¹⁹F in the p1/2–s1/2–d5/2 shell model with a surface delta force

¹⁹F is modelled as three protons and four neutrons outside an inert ¹²C core, in the finite basis of the orbits 0p1/2, 1s1/2 and 0d5/2 at ε = 0, 3.1 and 3.9 MeV. They interact only through the surface delta force −4πA δ(Ω₁₂), with all radial integrals set to 1 and A = 0.6 MeV for pairs of isospin 0 and 0.8 MeV for isospin 1. Bound the ground-state energy E, the lowest of 3,147 levels.

After allowing for any numerical error, bounds are rounded outwards (lower ones down, upper ones up). Gaps come from the printed numbers, and each set of other percentages is rounded to sum to 100%, counting any unlisted rest.

Diagonal elements of the interaction V, in MeV:
p1/2–p1/2, J = 0, 1: −0.80, −0.60
p1/2–s1/2, J = 0, 1: −1.20, −0.80 (T = 0) and 0, −0.53 (T = 1)
p1/2–d5/2, J = 2, 3: −1.20, −0.69 (T = 0) and 0, −0.69 (T = 1)
s1/2–s1/2, J = 0, 1: −0.80, −0.60
s1/2–d5/2, J = 2, 3: −0.48, −1.20 (T = 0) and −0.96, 0 (T = 1)
d5/2–d5/2, J = 0…5: −2.40, −0.98, −0.55, −0.55, −0.23, −0.86
Between J = 0 pairs in p1/2, s1/2, d5/2, V ≈ [−0.80, −0.80, −1.39; −0.80, −0.80, −1.39; −1.39, −1.39, −2.40].

Average over all determinants of protons (p1/2)² (s1/2)¹, neutrons (p1/2)² (s1/2)². Pair counts times means of the unrounded V, isospin 0 then 1, are 3·(−0.600) + 3·(−0.800) for p1/2–p1/2, 3·(−0.900) + 9·(−0.400) for p1/2–s1/2 and 1.5·(−0.600) + 1.5·(−0.800) for s1/2–s1/2. With Σε = 9.3, this centroid, which E can't exceed, is about −3.30.

H is the sum over 21 pairs of V + (ε₁ + ε₂)/6, whose lowest eigenvalues, with their (J, T), are at least −3.089 (0⁺, 1), −1.004 (1⁺, 0), −0.684 (0⁻, 0) and −0.551 (2⁻, 0). So E ≥ 21·(−3.089) ≥ −64.87. By Sasaki's bound one pair state holds at most (7 − 1)/2 = 3 pairs, so filling the multiplets gives E ≥ 9·(−3.089) + 9·(−1.004) + 3·(−0.684) ≥ −38.89.

Minimizing ⟨H⟩ over two-body density matrices that obey necessary conditions gives a lower bound. Coupled to good angular momentum, the matrix has 30 entries, with ⟨T²⟩ ≥ 3/4. D, Q and G require ⟨O†O⟩ ≥ 0 for O = aa, a†a† and a†a, and T1 and T2 require ⟨O†O + OO†⟩ ≥ 0 for a†a†a† and a†a†a, in blocks labelled by the rank, parity and isospin of O. Where a row's optimum clearly violates a block not yet imposed, one is named.
conditions | blocks, largest size | E ≥ | gap | violated eigenvalue | time
D | 16, 3 | −64.86 | 1582% | G(1⁺, 0): −2.9 | 10 ms
DQ | 32, 3 | −64.71 | 1578% | G(1⁺, 0): −2.5 | 20 ms
DG | 36, 3 | −10.33 | 92% | Q(1⁺, 0): −0.042 | 30 ms
DQG | 52, 3 | −10.31 | 92% | T2(3/2⁺, 1/2): −0.16 | 30 ms
+T1 | 75, 8 | −10.28 | 91% | T2(3/2⁺, 1/2): −0.14 | 70 ms
+T2 | 102, 24 | −9.06 | 57% | – | 0.2 s
From above, Hartree–Fock (90 ms) gives −4.37 and diagonalization in the better parity sector (1,568 states, 40 ms) gives −6.96. So −9.06 ≤ E ≤ −6.96 MeV, with the lower bound from the +T2 row, whose own certificate isn't printed. Gaps to that upper bound are shares of 3.66 MeV, the trial state's gain below the centroid.

In the trial state, the DQG certificate's squares make up its gap of 3.35 MeV (G 75%, D 22%, Q 3%). Of its 20 G blocks, these matter most. Listed, from unrounded values, are the lowest eigenvalue at the DQ optimum, the MeV lost if the block is dropped, its squares' value in the trial state, and the main transitions in its leading square.
block | eigenvalue | loss | value | transitions
(1⁺, 0) | −2.50 | 3.7 | 0.31 | 99% d5/2→d5/2
(3⁻, 0) | −1.93 | 1.3 | 0.41 | 79% d5/2→p1/2, 21% p1/2→d5/2
(1⁻, 0) | −2.07 | 1.1 | 0.23 | 80% s1/2→p1/2, 20% p1/2→s1/2
(3⁺, 0) | −1.61 | 0.97 | 0.92 | 63% d5/2→s1/2, 25% s1/2→d5/2, 12% d5/2→d5/2
(2⁻, 0) | −1.93 | 0.85 | 0.17 | 90% d5/2→p1/2, 10% p1/2→d5/2
(1⁺, 1) | −0.50 | 0.18 | 0.34 | 41% p1/2→p1/2, 38% d5/2→d5/2, 21% s1/2→s1/2
(0⁻, 0) | −2.07 | 0.15 | 0.04 | 99% s1/2→p1/2
(0⁻, 1) | −0.41 | 0.012 | 0.07 | 82% s1/2→p1/2, 18% p1/2→s1/2

The orbits' occupations (uncertified), and the number of pairs in the fullest J = 0 isotriplet, with I the total spin:
optimum | p1/2 | s1/2 | d5/2 | pairs | ⟨I²⟩
DQ | 2.00 | 1.37 | 3.63 | 21.00 | −171.3
DQG | 2.98 | 1.58 | 2.44 | 2.96 | 0.0
+T1 | 3.09 | 1.46 | 2.44 | 3.00 | 0.0
+T2 | 3.51 | 1.34 | 2.15 | 2.94 | 0.4
Hartree–Fock | 4.00 | 1.51 | 1.49 | 3.00 | 9.6
diagonalization | 3.69 | 1.72 | 1.59 | 2.88 | 0.8
The +T2 optimum is still no state, as an odd number of nucleons has ⟨I²⟩ ≥ 3/4.

The lowest level of each of these spins, with the same H, has these two lower bounds and upper bound:
I | DQG | +T2 | E ≤
1/2 | −10.26 | −9.04 | −6.96
3/2 | −10.05 | −8.77 | −4.46
5/2 | −9.66 | −8.25 | −6.26
7/2 | −9.08 | −7.41 | −2.88
9/2 | −8.31 | −6.29 | −3.81
11/2 | −7.33 | −4.87 | −2.14
13/2 | −5.98 | −3.10 | −1.36
These figures can't order I = 3/2, 5/2 or 7/2 against I = 1/2. Above the I = 1/2 level, I = 9/2 lies at 0.67 to 5.23, I = 11/2 lies at 2.09 to 6.90 and I = 13/2 lies at 3.86 to 7.68 MeV.